The magnetization curve of the spin-(5/2, ½, ½) Heisenberg bond-alternating diamond chain

Each cell n ∈ ℤ has spins aₙ, bₙ and cₙ of lengths 5/2, ½ and ½ (ħ = 1), and

H = H₀ − h Sᶻ_total, with H₀ = Σₙ [aₙ·bₙ + aₙ·cₙ + 0.25 (bₙ·aₙ₊₁ + cₙ·aₙ₊₁) − 2 bₙ·cₙ].

Bound M, the ground state's Sᶻ per cell, for h ≥ 0.

Bounds on energies, M and h are rounded outwards (lower ones down, upper ones up). Widths come from the printed bounds.

Let e(h) be the ground-state energy per cell. At h = 2, the translates of

K = a₂·b₂ + a₂·c₂ + 0.25 b₁·a₂ + 0.25 c₁·a₂ − b₁·c₁ − b₂·c₂ − 2 aᶻ₂ − 0.5 bᶻ₁ − 1.5 bᶻ₂ − 0.5 cᶻ₁ − 1.5 cᶻ₂

add up to H. The lowest sectors of K begin at −7.4694 for total Sᶻ = ½ (16 states), −7.463 for 3/2 (15), −7.338 for 5/2 (11) and −6.330 for 7/2 (5). So e(2) ≥ −7.470.

Below, L ≤ e comes in the same way from clusters of up to eight spins, with optimized weights. These are separate certificates, which are not printed, and L(2) = −7.438 improves on the bound from K. A matrix-product state with ⟨H₀⟩ ≤ ε and magnetization m (both rounded safely) gives e ≤ U = ε − hm, rounded up. Reversing all spins shows that M ≥ 0 for h > 0. A ground state at h is a trial state at h′, so (h′ − h)M ≤ U(h) − L(h′), and the best h′ on each side gives the last column. A cluster certificate proves M = 3.5 for h > 4.376.

h | ε | m | U | L | proved M
0 | −4.4334 | 1.5 | −4.4334 | −4.449 | within ±1.51
0.4 | −4.4334 | 1.5 | −5.0334 | −5.0377 | 1.461 to 1.503
0.8 | −4.4334 | 1.5 | −5.6334 | −5.6366 | 1.489 to 1.504
1.2 | −4.4334 | 1.5 | −6.2334 | −6.2367 | 1.494 to 1.506
1.6 | −4.4334 | 1.5 | −6.8334 | −6.8374 | 1.496 to 1.509
2 | −4.4334 | 1.5 | −7.4334 | −7.438 | 1.497 to 1.518
2.4 | −4.4334 | 1.5 | −8.0334 | −8.0406 | 1.49 to 1.67
2.8 | −3.5799 | 1.8176 | −8.6691 | −8.698 | 1.57 to 2.11
3.2 | −2.3101 | 2.2408 | −9.4806 | −9.511 | 1.95 to 2.49
3.6 | −1.4543 | 2.5 | −10.4543 | −10.476 | 2.35 to 2.72
4 | 0.0369 | 2.8888 | −11.5183 | −11.542 | 2.60 to 3.15
4.4 | 2.625 | 3.5 | −12.775 | −12.775 | 3.5

The trial energy −4.4334 − 1.5h exceeds L(0.4) by at most 0.0043 and L(2.4) by at most 0.0072, so 1.5 − 0.0043/(h − 0.4) ≤ M ≤ 1.5 + 0.0072/(2.4 − h) in between. For 0.6 ≤ h ≤ 1.8, this keeps M within 1.478 to 1.512, where 3/2 is 3/7 of saturation. The trial state at h = 0 has, averaged over n, ⟨aᶻₙ⟩ = 2.232, ⟨bᶻₙ⟩ = −0.366, ⟨cᶻₙ⟩ = −0.366, ⟨aₙ·bₙ⟩ = −1.703, ⟨aₙ·cₙ⟩ = −1.703, ⟨bₙ·aₙ₊₁⟩ = −1.056, ⟨cₙ·aₙ₊₁⟩ = −1.056 and ⟨bₙ·cₙ⟩ = 0.250.

At h = 1.2, the rows 0.4 and 2 give (−5.0377 + 6.2334)/0.8 ≤ M ≤ (−6.2334 + 7.438)/0.8. That interval depends on the cluster (a run of sites in the order a₁, b₁, c₁, a₂, …) as follows.

best of up to three clusters of each length, by the sum of both L | L(0.4) | L(2) | M(1.2) | width, as a part of saturation | time
a₁…a₂ | −5.059 | −7.557 | 1.46 to 1.66 | 5.7% | 0.1 s
c₁…a₃ | −5.058 | −7.501 | 1.46 to 1.59 | 3.7% | 0.2 s
a₁…c₂ | −5.057 | −7.457 | 1.470 to 1.530 | 1.7% | 0.2 s
a₁…a₃ | −5.0377 | −7.4415 | 1.494 to 1.511 | 0.49% | 2 s
first table (up to 8 spins) | −5.0377 | −7.438 | 1.494 to 1.506 | 0.34% | 2 s

The rounded table can't prove an exactly flat plateau, but it limits how wide one can be. A state of magnetization M has ⟨H₀⟩ ≥ L + hM for every row of the first table. To be a ground state it must lie at or below every trial energy, which is possible only between the fields listed here for chosen values of M.

M | ⟨H₀⟩ ≥ | lowest h | highest h
1/2 | −4.449 | 0 | (−4.4334 + 4.449)/(1.5 − 0.5) ≤ 0.02
3/2 | −4.4366 | 0 | (−3.5799 + 4.4366)/(1.8176 − 1.5) ≤ 2.70
5/2 | −1.476 | (−1.476 + 2.3101)/(2.5 − 2.2408) ≥ 3.21 | (0.0369 + 1.476)/(2.8888 − 2.5) ≤ 3.90